Positive kernels for the spin-3/2 chain with Heisenberg couplings 2/(r² + 1), short-range Ising bonds and single-ion anisotropy

Each site n ∈ ℤ has a spin Sₙ of length 3/2 (ħ = 1), and

H = Σₙ Σᵣ J(r) Sₙ·Sₙ₊ᵣ + Σₙ [0.5 [SᶻₙSᶻₙ₊₁ + (Sᶻₙ)²]],

with J(r) = 2/(r² + 1) for every r ≥ 1. Bound the ground-state energy per site, e, with no cut-off on the range.

Bounds are rounded outwards (lower ones down, upper ones up), and each term of a lower bound, such as the self-energy, is rounded down. Gaps and percentages come from the printed numbers.

For a block of ℓ adjacent spins with total spin T, let Q(ℓ) = T² ≥ 0. Summed over positions, it holds each pair at distance r < ℓ with weight 2(ℓ − r), and each Sₙ² with weight ℓ. Since J = 1, 2/5, 1/5, 2/17, 1/13, 2/37, … is convex, the numbers a(ℓ) = [J(ℓ − 1) − 2J(ℓ) + J(ℓ + 1)]/2 are positive: a(4) = 23/1105, a(5) = 73/8177, a(6) ≈ 0.00441, a(7) ≈ 0.00241, …. Per site, the sum of a(ℓ)Q(ℓ) over ℓ ≥ 4 is ½G(0) Sₙ² + Σᵣ G(r) Sₙ·Sₙ₊ᵣ, where G equals J for r ≥ 3 and continues inwards along a straight line, G(2) = 24/85, G(1) = 31/85 and G(0) = 38/85. G is called a positive kernel because this operator is nonnegative. Odd blocks have half-integer spin and Q ≥ 3/4, so it is even at least (3/4)[a(5) + a(7) + …] ≥ 0.0099.

Taking that operator out of H leaves J − G = 54/85 at r = 1 and 2/17 at r = 2, the short-range terms, and the self-energy −(19/85) Sₙ² = −57/68. Apart from that constant, this is the sum of the translates of

K = (27/85) (S₁·S₂ + S₂·S₃) + (2/17) S₁·S₃ + (1/4) (Sᶻ₁Sᶻ₂ + Sᶻ₂Sᶻ₃) + (1/6) [(Sᶻ₁)² + (Sᶻ₂)² + (Sᶻ₃)²],

and so at least K's lowest level per site. The sectors of K begin at −1.538 for total Sᶻ = ±½ (12 states), −1.5480 for ±3/2 (10), −0.297 for ±5/2 (6), 1.537 for ±7/2 (3) and 1341/340 ≈ 3.944 for ±9/2 (1). So e ≥ −1.548 − 0.8383 + 0.0099 = −2.3764.

A matrix-product state of bond dimension 24, with blocks of over 49 spins bounded piecewise by Cauchy–Schwarz, gives e ≤ −2.189. It has ⟨Q(4)⟩ = 2.42, ⟨Q(5)⟩ = 3.80, ⟨Q(6)⟩ = 2.77, ⟨Q(7)⟩ = 4.02 and ⟨Q(12)⟩ = 3.60. Its Σ a(ℓ)[⟨Q(ℓ)⟩ − min Q(ℓ)] over 4 ≤ ℓ ≤ 49 is 0.114, which is 61% of the gap from −2.189 down to −2.3764.

Using only blocks with ℓ ≥ 6 gives G(0), …, G(4) ≈ 0.1913, 0.1684, 0.1455, 0.1227, 0.09979, so J − G ≈ 0.8316, 0.2545, 0.0773, 0.0179. Sharing each remaining term unevenly among its copies on five spins gives

K = 0.12 S₁·S₂ + 0.2958 S₂·S₃ + 0.2958 S₃·S₄ + 0.12 S₄·S₅ + 0.05 S₁·S₃ + 0.1545 S₂·S₄ + 0.05 S₃·S₅ + 0.03865 S₁·S₄ + 0.03865 S₂·S₅ + 0.0179 S₁·S₅ + 0.07 Sᶻ₁Sᶻ₂ + 0.18 Sᶻ₂Sᶻ₃ + 0.18 Sᶻ₃Sᶻ₄ + 0.07 Sᶻ₄Sᶻ₅ + 0.06 (Sᶻ₁)² + 0.1 (Sᶻ₂)² + 0.18 (Sᶻ₃)² + 0.1 (Sᶻ₄)² + 0.06 (Sᶻ₅)².

The lowest sectors of K begin at −1.902 for total Sᶻ = ±½, −1.90591 for ±3/2, −1.489 for ±5/2 and −0.979 for ±7/2. So e ≥ −1.9060 − 0.3587 (self-energy) + 0.0032 (odd blocks) − 0.0005 (rounding of the couplings) = −2.262.

Below, couplings that fit in a cluster are bounded by minimizing over density matrices with equal left and right marginals. The longer ones are each set to their least value, −3.75 J(r), or absorbed in a kernel that equals J at those distances. It is the straight line, or an optimized one that may hold any squares of weighted sums of 25 adjacent spins and reweight the odd blocks. A gap is the distance to −2.189 as a fraction of that bound's depth below the infinite-temperature energy of 0.625.

spins | ΣJ beyond the cluster | bond by bond | gap | straight line | gap | optimized | gap | its time
3 | 0.75 | −5.138 | 105% | −2.373 | 6.5% | −2.326 | 4.9% | 0.1 s
4 | 0.55 | −4.667 | 88% | −2.366 | 6.3% | −2.321 | 4.7% | 0.5 s
5 | 0.44 | −3.876 | 60% | −2.260 | 2.5% | −2.243 | 1.9% | 23 s

Altogether −2.243 ≤ e ≤ −2.189. The lower bound comes from the table's optimized entry for five spins, by a separate certificate that is not printed. On five spins the optimized kernel leaves a gap of 0.054, 31 times smaller than the 1.687 from bounding far bonds one by one. The kernels there, and the uncertified means of Sₙ·Sₙ₊ᵣ, are:

r | J | straight-line G | optimized G | mean with the optimized G | in the trial state
0 | – | 0.191 | 0.175 | – | –
1 | 1.0 | 0.168 | 0.165 | −2.866 | −2.805
2 | 0.40 | 0.146 | 0.146 | 1.932 | 1.809
3 | 0.20 | 0.123 | 0.125 | −1.816 | −1.490
4 | 0.12 | 0.100 | 0.101 | 1.909 | 1.300